The order of the unnatural-parity 2p 4ℓ levels of Si¹²⁺

Two electrons move in continuous space around a fixed nucleus of charge 14. In atomic units,
H = p₁²/2 + p₂²/2 − 14/r₁ − 14/r₂ + 1/r₁₂.
Without the repulsion, the second ¹Pᵉ, the third ³Pᵉ, the second ¹D°, the second ³D°, the lowest ¹Fᵉ and the lowest ³Fᵉ levels coincide, in the shell 2p 4ℓ. The superscripts 1 and 3 mean symmetry and antisymmetry in the positions of 1 and 2. Only the levels of parity (−1)^(L+1) are meant (ᵉ is even and ° odd), whose sectors have no s orbitals. In all these sectors the continuum starts at E∞ = −24.5, the 2p energy of Si¹³⁺. Prove in which order the levels lie, by enclosing their binding energies B = E∞ − E.

Bounds and intervals are rounded outwards (lower ends down, upper ends up). So are the percentages, which come from the printed intervals.

First-order perturbation theory, which proves no order, starts from B = 6.125 and raises the energies by these amounts:
level | direct repulsion | exchange | B
¹Pᵉ | 0.750 | −0.033 | 5.408
³Pᵉ | 0.750 | 0.033 | 5.342
¹D° | 0.807 | −0.025 | 5.343
³D° | 0.807 | 0.025 | 5.293
¹Fᵉ | 0.844 | −0.002 | 5.283
³Fᵉ | 0.844 | 0.002 | 5.279
It suggests the energy order ¹Pᵉ < ¹D° < ³Pᵉ < ³D° < ¹Fᵉ < ³Fᵉ.

A proof needs an upper bound on one level to fall below a lower bound on another. Bazley's projection replaces 1/r₁₂ by the inverse of the matrix of r₁₂ on j hydrogenic states, which by Cauchy–Schwarz lowers every level. It bounds B for each level and for the next one of its sector:
level | j | B ≤ | next level's B ≤ | exponents of r₁, r₂ in its trial function
¹Pᵉ | 10 | 5.463 | 3.480 | (7, 3.2) (8.1, 8.1)
³Pᵉ | 13 | 5.439 | 3.470 | (7, 4.2) (8.1, 8.1)
¹D° | 11 | 5.406 | 3.450 | (7, 4.2) (8.1, 8.1)
³D° | 11 | 5.380 | 3.450 | (7, 4.2) (8.1, 8.1)
¹Fᵉ | 9 | 5.337 | 3.420 | (7, 4.2) (7, 7)
³Fᵉ | 9 | 5.337 | 3.420 | (7, 4.2) (7, 7)

With ρ the bound on the next level, Temple's inequality E ≥ ⟨H⟩ − σ²/(ρ − ⟨H⟩) turns a function of small variance σ² into a lower bound, and Lehmann's method picks the best one. Rayleigh–Ritz gives the upper bound. The functions are those exponentials times angular factors and polynomials of degree up to Ω in r₁, r₂, r₁₂. Some exponents were tuned beforehand with dozens of terms, which the times leave out. Brackets give the best interval for B so far, Bazley's bound included. A level is refined, up to Ω = 11 or 380 terms, only while its interval overlaps another's, and otherwise keeps its last one.
Ω = 2 (up to 12 terms, 0.2 s): ¹Pᵉ [5.4216, 5.4304], ³Pᵉ [4.829, 5.439], ¹D° [5.318, 5.406], ³D° [5.26, 5.38], ¹Fᵉ [5.3075, 5.3095], ³Fᵉ [5.3046, 5.3072]. In energy, this puts ¹Pᵉ below ¹D°, ³D°, ¹Fᵉ and ³Fᵉ; ¹D° below ¹Fᵉ and ³Fᵉ; ¹Fᵉ below ³Fᵉ.
Ω = 3 (up to 29 terms, 0.4 s): ¹Pᵉ [5.42524, 5.42543], ³Pᵉ [5.339, 5.391], ¹D° [5.3614, 5.3641], ³D° [5.3165, 5.3200], ¹Fᵉ [5.308769, 5.308827], ³Fᵉ [5.305873, 5.305967]. In energy, this puts ¹Pᵉ below ³Pᵉ; ³Pᵉ below ³D°, ¹Fᵉ and ³Fᵉ; ¹D° below ³D°; ³D° below ¹Fᵉ and ³Fᵉ.
Ω = 4 (up to 55 terms, 0.2 s): ³Pᵉ [5.3629, 5.3647], ¹D° [5.362981, 5.363072]. Nothing new is decided.
Ω = 5 (up to 96 terms, 0.7 s): ³Pᵉ [5.363700, 5.363762], ¹D° [5.3630129, 5.3630175]. In energy, this puts ³Pᵉ below ¹D°.

So the energies obey ¹Pᵉ < ³Pᵉ < ¹D° < ³D° < ¹Fᵉ < ³Fᵉ. Between neighbours whose order is proved, B falls by 1.1 to 1.2% from ¹Pᵉ to ³Pᵉ, 0.012 to 0.014% from ³Pᵉ to ¹D°, 0.80 to 0.87% from ¹D° to ³D°, 0.14 to 0.22% from ³D° to ¹Fᵉ and 0.052 to 0.056% from ¹Fᵉ to ³Fᵉ. First order misplaces ¹D° below ³Pᵉ. Contrary to Hund's first rule, ¹Pᵉ lies below ³Pᵉ, ¹D° lies below ³D° and ¹Fᵉ lies below ³Fᵉ. Upper bounds on the energies alone would have put, for example, ¹D° below ³Pᵉ at Ω = 4.